2 particles with the Gaussian core exp(−2r²) in a periodic 2D cell

2 identical classical particles lie in a periodic cell of area 2, which is a 1 : 3 rectangle. They and their images interact by v(r) = exp(−2r²). Enclose e₀, the least value of the energy per particle e.

Bounds, including those on the frustration, are rounded outwards (lower ones down, upper ones up). Gaps come from the printed bounds.

The edges are 0.816, 2.449, and the wave exp(2πik·x) with indices (n₁ n₂) has k² = q/6, where q = 9n₁² + n₂². Take Ewald's split v = s + w with w = v and s = 0, as this Gaussian is wide, and let a hat denote the Fourier transform. Then e = b + ½ Σ s(r) + ½ Σ m ŵ(k). The first sum is over a particle's partners and images, averaged over particles, and the second over k ≠ 0, with m = |Σ exp(2πik·x)|²/4. The constant is b = [ŵ(0) − w(0)]/2 = 0.2853981634. Both sums are nonnegative, so e₀ ≥ 0.2853.

A Bravais lattice fits if its reciprocal basis has integer indices with determinant ±2. The best found are:
basis | q | first three r (partners) | ½ Σ m ŵ | e, at most
(0 2) (1 1) | 4, 10 | 0.816 (2), 1.291 (4), 1.633 (2) | 0.059371946 | 0.344770110
(0 2) (1 0) | 4, 9 | 0.816 (2), 1.225 (2), 1.472 (4) | 0.059558 | 0.344957
(0 1) (2 0) | 1, 36 | 0.408 (2), 0.816 (2), 1.225 (2) | 0.750 | 1.036
None of 303 numerical descents beats the first.

Following Delsarte and Yudin, move a function g(x) = Σ g_k cos(2πk·x)/2 from the first sum to the second. Both stay nonnegative if g lies below s summed over images and g_k ≥ −ŵ(k), and the bound rises by [g₀ − g(0)]/2. Linear programs find g, and Taylor bounds on boxes prove the inequality. Gaps are relative to the 0.0594 between b and the upper bound. Unused waves have g_k = 0, so their ½ Σ m ŵ is dropped, which is listed for the best trial on the same scale. The relaxed (dual) optimum can give an unused wave an impossible m ≤ −0.002, and the first with k² < 5.5 is named.
q up to | waves | lower bound | gap | dropped | violated | seconds
1 | 2 | no gain | – | 100% | – | 0.04
4 | 4 | 0.343923 | 1.4% | 1.4% | – | 0.04 (second of two passes)
13 | 16 | 0.34476588 | 0.0071% | under 0.1% | – | 0.03 (second of two passes)
18 | 22 | 0.344770082 | 4.7×10⁻⁵% | under 0.1% | – | 0.03 (second of two passes)
So 0.344770082 ≤ e₀ ≤ 0.344770110. The smallest gaps also reflect the solver's tolerance, which tightens from row to row.

The waves of the best certificate, with m averaged over those related by symmetry (uncertified; 0 means zero within the solvers' tolerance):
indices | number | q | k | ŵ | ŵ + g_k | m, relaxed | m, trial
(0 1) | 2 | 1 | 0.408 | 0.690 | 0.337 | 0 | 0
(0 2) | 2 | 4 | 0.816 | 0.0585 | 0 | 1 | 1
(0 3) | 2 | 9 | 1.225 | 0.000958 | 0.00038 | 0 | 0
(1 0) | 2 | 9 | 1.225 | 0.000958 | 1.3×10⁻⁵ | 0 | 0
(1 1) | 4 | 10 | 1.291 | 0.000421 | 0 | 1 | 1
(1 2) | 4 | 13 | 1.472 | 3.57×10⁻⁵ | 6.9×10⁻⁶ | 0 | 0
(0 4) | 2 | 16 | 1.633 | 3.03×10⁻⁶ | 0 | 1 | 1
(1 3) | 4 | 18 | 1.732 | 5.84×10⁻⁷ | 0 | 1 | 1

The infinite triangular crystal has e = 0.301193943. This cell provably frustrates it, by between 0.0435 and 0.0436 per particle.